Ground-state bootstrap of a chain of quartic oscillators

On the whole of ℝ⁴, with ħ = 1, H = ½(p_x² + p_y² + p_z² + p_w²) + V and
  V = 0.1(x⁴ + y⁴ + z⁴ + w⁴) + 0.25(x²y² + y²z² + z²w²) − 0.5x.
Bound the ground energy E₀ on both sides.

Bounds, including derived ones, are rounded outwards (lower ones down, upper ones up). Widths, growth factors and percentages come from the printed numbers.

Expanded, V = 0.1x⁴ + 0.25x²y² + 0.1y⁴ + 0.25y²z² + 0.1z⁴ + 0.25z²w² + 0.1w⁴ − 0.5x. The ground state is invariant under w → −w, z → −z and y → −y. The partial derivatives of V are
  V_x = 0.4x³ + 0.5xy² − 0.5
  V_y = 0.5x²y + 0.4y³ + 0.5yz²
  V_z = 0.5y²z + 0.4z³ + 0.5zw²
  V_w = 0.5z²w + 0.4w³
Stationarity, ⟨[H, O]⟩ = 0, gives
  O = xp_x: ⟨p_x²⟩ = 0.4⟨x⁴⟩ + 0.5⟨x²y²⟩ − 0.5⟨x⟩
  O = yp_y: ⟨p_y²⟩ = 0.5⟨x²y²⟩ + 0.4⟨y⁴⟩ + 0.5⟨y²z²⟩
  O = zp_z: ⟨p_z²⟩ = 0.5⟨y²z²⟩ + 0.4⟨z⁴⟩ + 0.5⟨z²w²⟩
  O = wp_w: ⟨p_w²⟩ = 0.5⟨z²w²⟩ + 0.4⟨w⁴⟩
  O = p_x: 0.4⟨x³⟩ + 0.5⟨xy²⟩ − 0.5 = 0
So E₀ = ⟨ε⟩, with ε = 0.3x⁴ + 0.75x²y² + 0.3y⁴ + 0.75y²z² + 0.3z⁴ + 0.75z²w² + 0.3w⁴ − 0.75x.

Every state has ⟨O†O⟩ ≥ 0, and the ground state also has ⟨O†[H, O]⟩ ≥ 0, as O cannot lower its energy. For O = ∂_x + W, with a polynomial W, these are ⟨P⟩ ≥ 0 and ⟨N⟩ ≥ 0, where
  P = xV_x + W² − W_x, N = ½V_xx − 2WV_x + 0.5|∇W|², and likewise in the other variables.

From below:
  O = ∂_x − 0.6 + 0.7x + 0.2x² + 0.2y²: P₁ = 0.44x⁴ + 0.58x²y² + 0.04y⁴ + 0.28x³ + 0.28xy² + 0.25x² − 0.24y² − 1.74x − 0.34
  O = ∂_y + 0.8y + 0.1xy: P₂ = 0.51x²y² + 0.4y⁴ + 0.5y²z² + 0.16xy² + 0.64y² − 0.1x − 0.8
  O = ∂_z + 0.7z: P₃ = 0.5y²z² + 0.4z⁴ + 0.5z²w² + 0.49z² − 0.7
  O = ∂_w + 0.7w: P₄ = 0.5z²w² + 0.4w⁴ + 0.49w² − 0.7
  ε − 0.5P₁ − 0.5P₂ − 0.5P₃ − 0.5P₄ = 0.08x⁴ + 0.205x²y² + 0.08y⁴ + 0.25y²z² + 0.1z⁴ + 0.25z²w² + 0.1w⁴ − 0.14x³ − 0.22xy² − 0.125x² − 0.2y² − 0.245z² − 0.245w² + 0.17x + 1.27
This equals 0.94 + 0.21y²z² + 0.1z²w² + Σ vᵀGv, where the positive pivots of G's Gaussian elimination show that it is a sum of squares:
  v = (w², z², y², x², x, 1), G = [0.1, 0.075, 0, 0, 0, −0.1225; 0.075, 0.1, 0.02, 0, 0, −0.1225; 0, 0.02, 0.08, 0.069, −0.065, −0.1155; 0, 0, 0.069, 0.08, −0.07, −0.1; 0, 0, −0.065, −0.07, 0.075, 0.085; −0.1225, −0.1225, −0.1155, −0.1, 0.085, 0.33], pivots ≈ 0.10, 0.044, 0.071, 0.013, 0.012, 0.0066
  v = (xy, y), G = [0.067, −0.045; −0.045, 0.031], pivots ≈ 0.067, 7.8×10⁻⁴
Hence E₀ ≥ 0.94.

From above:
  O = ∂_x + 1.3x: N₅ = −1.04x⁴ − 1.3x²y² + 0.6x² + 0.25y² + 1.3x + 0.845
  O = ∂_y + 1.4y: N₆ = −1.4x²y² − 1.12y⁴ − 1.4y²z² + 0.25x² + 0.6y² + 0.25z² + 0.98
  O = ∂_z + 1.4z: N₇ = −1.4y²z² − 1.12z⁴ − 1.4z²w² + 0.25y² + 0.6z² + 0.25w² + 0.98
  O = ∂_w + 1.2w: N₈ = −1.2z²w² − 0.96w⁴ + 0.25z² + 0.6w² + 0.72
  −ε − 0.4N₅ − 0.4N₆ − 0.4N₇ − 0.4N₈ − 0.4V_x = 0.116x⁴ + 0.33x²y² + 0.148y⁴ + 0.37y²z² + 0.148z⁴ + 0.29z²w² + 0.084w⁴ − 0.16x³ − 0.2xy² − 0.34x² − 0.44y² − 0.44z² − 0.34w² + 0.23x − 1.21
This equals −2 + 0.073x²y² + 0.37y²z² + 0.074z²w² + vᵀGv:
  v = (w², z², y², x², x, 1), G = [0.084, 0.108, 0, 0, 0, −0.17; 0.108, 0.148, 0, 0, 0, −0.22; 0, 0, 0.148, 0.1285, −0.1, −0.22; 0, 0, 0.1285, 0.116, −0.08, −0.21; 0, 0, −0.1, −0.08, 0.08, 0.115; −0.17, −0.22, −0.22, −0.21, 0.115, 0.79], pivots ≈ 0.084, 0.0091, 0.15, 0.0044, 0.0019, 0.027
Hence E₀ ≤ 2.

Give weight 1 to x, y, z and w and weight 2 to each momentum. Both conditions, for all O up to a total weight, and stationarity, for products of two such O, form a semidefinite program in the moments. Its least and greatest ⟨H⟩ bound E₀, and its duals are checked exactly. The width between the bounds is relative to the zero-point energy, E₀ − min V ≈ 1.72.

constraints | free moments | lower | upper | width | seconds
⟨V⟩ with position moments only | 19 | −0.4040 | none | — | 0.05
weight 2, without ⟨O†[H, O]⟩ ≥ 0 | 18 | 0.99 | none | — | 0.07
weight 2 (19 operators) | 25 | 0.99 | 1.87 | 0.51 | 0.1
weight 3 (55 operators) | 82 | 1.3129 | 1.347 | 0.020 | 0.5
weight 4 (140 operators) | 190 | 1.316529 | 1.31701 | 2.8×10⁻⁴ | 10

Trial states give E₀ ≤ 1.327 (Hartree product) and E₀ ≤ 1.316553 (15 oscillator states a variable). The bootstrap's upper bound passes the first at weight 4.

With constraints left out at weight 3, each bound's distance from the opposite end of the best interval, [1.316529, 1.316553], grows by the factor in brackets:

restriction | lower | upper
momenta appear in no product | 1.306 (×2.9) | 1.75 (×14)
no O above weight 2 mixes three variables | 1.3129 (×1.0) | 1.347 (×1.0)
⟨O†[H, O]⟩ ≥ 0 only to weight 2, stationarity kept | 0.99 (×89) | 1.87 (×18)
⟨O†O⟩ only to weight 2 | 0.99 (×89) | 1.86 (×18)
no O of weight 3 acts on z | 1.18 (×37) | 1.56 (×8.0)

The same constraints bound other means. The further columns are uncertified.

mean of | certified at weight 3 | a loose optimum at weight 2, without ⟨O†[H, O]⟩ ≥ 0 | Hartree product state
x | [0.560, 0.581] | 0.45 | 0.56
x² | [0.803, 0.830] | 0.79 | 0.80
y² | [0.461, 0.484] | 0.64 | 0.46
z² | [0.479, 0.507] | 0.67 | 0.49
w² | [0.531, 0.561] | 0.68 | 0.55
x²y² | [0.329, 0.366] | 0.13 | 0.37
z²w² | [0.232, 0.275] | 0 within 10⁻⁴ | 0.27
y²w² | [0.245, 0.319] | 0.86 | 0.25
x⁴ | [1.572, 1.643] | 1.47 | 1.55

The covariance of x² and y² is in [−0.073, −0.004], so they are anticorrelated. O = w − 0.01xw + 0.01x²w + 0.01y²w − 0.05z²w has zero mean, ⟨O[H, O]⟩ ≤ 0.4856 and ⟨O²⟩ ≥ 0.5125, so E₁ − E₀ ≤ 0.948 (diagonalization gives 0.901). A Gaussian with variances 0.47, 0.46, 0.48 and 0.53, centred at (0.55, 0, 0, 0), gives E₀ ≤ 1.3442, above the best upper bound by 1.6% of the zero-point energy.